Bosons with three-body repulsion on the square lattice with diagonals at filling 2

Each site of the infinite square lattice with diagonals (both diagonals of every square are bonds) holds any number of bosons, n = b†b. A site has 4 side bonds and 4 diagonal bonds.
H = −Σ_side K_ij − Σ_diagonal K_ij + Σ u_i, with K_ij = b_i†b_j + h.c. and u = −5n(n − 1) + 10n(n − 1)(n − 2).
Bound e, the lowest energy per site at mean density ⟨n⟩ = 2.

Bounds and percentage ranges are rounded outwards (lower ends down, upper ends up). Gaps and other percentages come from the printed numbers.

Anderson's bound writes H as a sum of overlapping cluster Hamiltonians h, each at least its lowest level. Single bonds need no chemical potential here. Each h conserves N = Σ n, so small N can be diagonalized (levels at or near the minimum are rounded down, to certified floors). For the tail of large N, h is bounded by a sum of one-site floors, since ±K_ij ≤ n_i + n_j.
A side bond has h = −K₁₂ + (1/8)(u₁ + u₂). On |2, 2⟩, |3, 1⟩, |4, 0⟩ (symmetrized) it is [−5/2, −2√3, 0; −2√3, 15/4, −2; 0, −2, 45/2]. For N = 0…4 the lowest levels are 0, −1, −2.72, −3.655, −4.0656. For whole n the floor is 1.25n³ − 4.375n² + 2.125n ≥ 3n − 9.25 on each end, so h ≥ 3N − 18.5, which is at least −3.5 from N = 5 on.
A diagonal bond has the same h as a side bond.
So e ≥ 2 × (−4.0656) + 2 × (−4.0656) ≥ −16.263.

Trial states bound e from above. The best Gutzwiller product of one-site states that was found has probabilities P(0), P(1), … ≈ 0.003, 0.103, 0.785, 0.108, 0.001, <0.001, … with |⟨b⟩| = 0.94. From its unrounded amplitudes, on-site energy −4.4821 and hopping −7.1038 give e ≤ −11.585. Products of clusters of 2 sites, holding 1/4 of the diagonal bonds, give −11.623. Those of 3 sites, holding 1/3 of the side bonds and 1/6 of the diagonal bonds, give −11.666. Those of 4 sites, holding 1/2 of the side bonds and 1/4 of the diagonal bonds, give −11.716.

In the table, a cluster's bonds first have equal weights within a class, each with its share of its ends. Then each u, n and bond gets its own weight. The chemical potential is optimized for every entry. Sectors up to the listed N are certified one by one, on symmetric states, which hold the lowest level by Perron–Frobenius. A 4-clique is four mutually bonded sites, and also counts as two triangles on one bond. Gaps from the reweighted bounds to −11.716 are relative to T = 7.10, the size of the hopping energy in the cluster product.
clusters | sites | N ≤ | states in the largest sector | e ≥ (equal) | e ≥ (reweighted) | gap | seconds
bonds | 2, 2 | 24 | 13 | −16.263 | −16.263 | 64% | 0.2
triangles | 3 | 9 | 30 | −14.699 | −14.649 | 41% | 0.1
4-cliques | 4 | 12 | 72 | −13.966 | −13.966 | 32% | 0.08
two triangles on one bond | 4, 4, 4 | 12 | 252 | −13.987 | −13.887 | 31% | 1

Once averaged over the lattice's symmetries, a state has the same ⟨n⟩, ⟨u⟩ and ⟨K⟩ throughout each class, and reweighting exploits that. The optimum of the equally weighted two triangles on one bond has these uncertified averages:
part | averages | its best share of the class's u or K
α: 2 sites of degree 2 | ⟨n⟩ = 2.00, ⟨u⟩ = −6.04 | 0.13
β: 1 site of degree 3 | ⟨n⟩ = 2.00, ⟨u⟩ = −5.78 | 0.11
γ: 1 site of degree 3 | ⟨n⟩ = 2.00, ⟨u⟩ = −5.15 | 0.40
2 side bonds α–β | ⟨K⟩ = 2.02 | 0.11
2 diagonal bonds α–γ | ⟨K⟩ = 2.14 | 0.76
1 side bond β–γ | ⟨K⟩ = 2.01 | 0.42
δ: 4 sites of degree 3 | ⟨n⟩ = 2.00, ⟨u⟩ = −5.60 | 0.35
4 side bonds δ–δ | ⟨K⟩ = 1.99 | 0.46
2 diagonal bonds δ–δ | ⟨K⟩ = 2.18 | 0.23
ε: 2 sites of degree 2 | ⟨n⟩ = 2.00, ⟨u⟩ = −6.05 | <0.01
ζ: 2 sites of degree 3 | ⟨n⟩ = 2.00, ⟨u⟩ = −5.45 | 0.01
2 side bonds ε–ζ | ⟨K⟩ = 1.94 | 0.01
2 diagonal bonds ε–ζ | ⟨K⟩ = 2.21 | 0.01
1 side bond ζ–ζ | ⟨K⟩ = 1.99 | <0.01
After reweighting, ⟨u⟩ = −5.59 to −5.56 on sites, ⟨K⟩ = 2.08 on side bonds and ⟨K⟩ = 2.08 on diagonal bonds. Leaving the weights of n, of u or of the bonds unoptimized gives −13.950, −13.985 or −13.966. With all weights free, also making equivalent sites agree on every P(n) up to n = 5 gives −13.883. Thus −13.883 ≤ e ≤ −11.716, and the Gutzwiller bound is too high by 1.8% to 33% of T.

With the hopping scaled by s, using reweighted two triangles on one bond:
s | e ≥ | Gutzwiller e ≤ | its largest |⟨b⟩|
1/4 | −10.184 | −10.000 | 0
1/2 | −10.832 | −10.000 | 0
3/4 | −12.066 | −10.215 | 0.65
5/4 | −16.178 | −13.619 | 1.06
3/2 | −18.802 | −16.016 | 1.12
2 | −24.666 | −21.436 | 1.20
As e is concave in s, the true hopping energy at s = 1 is at least (−24.666 + 11.716)/1 = −12.95 and at most (−11.716 + 10.184)/0.75 < −2.042.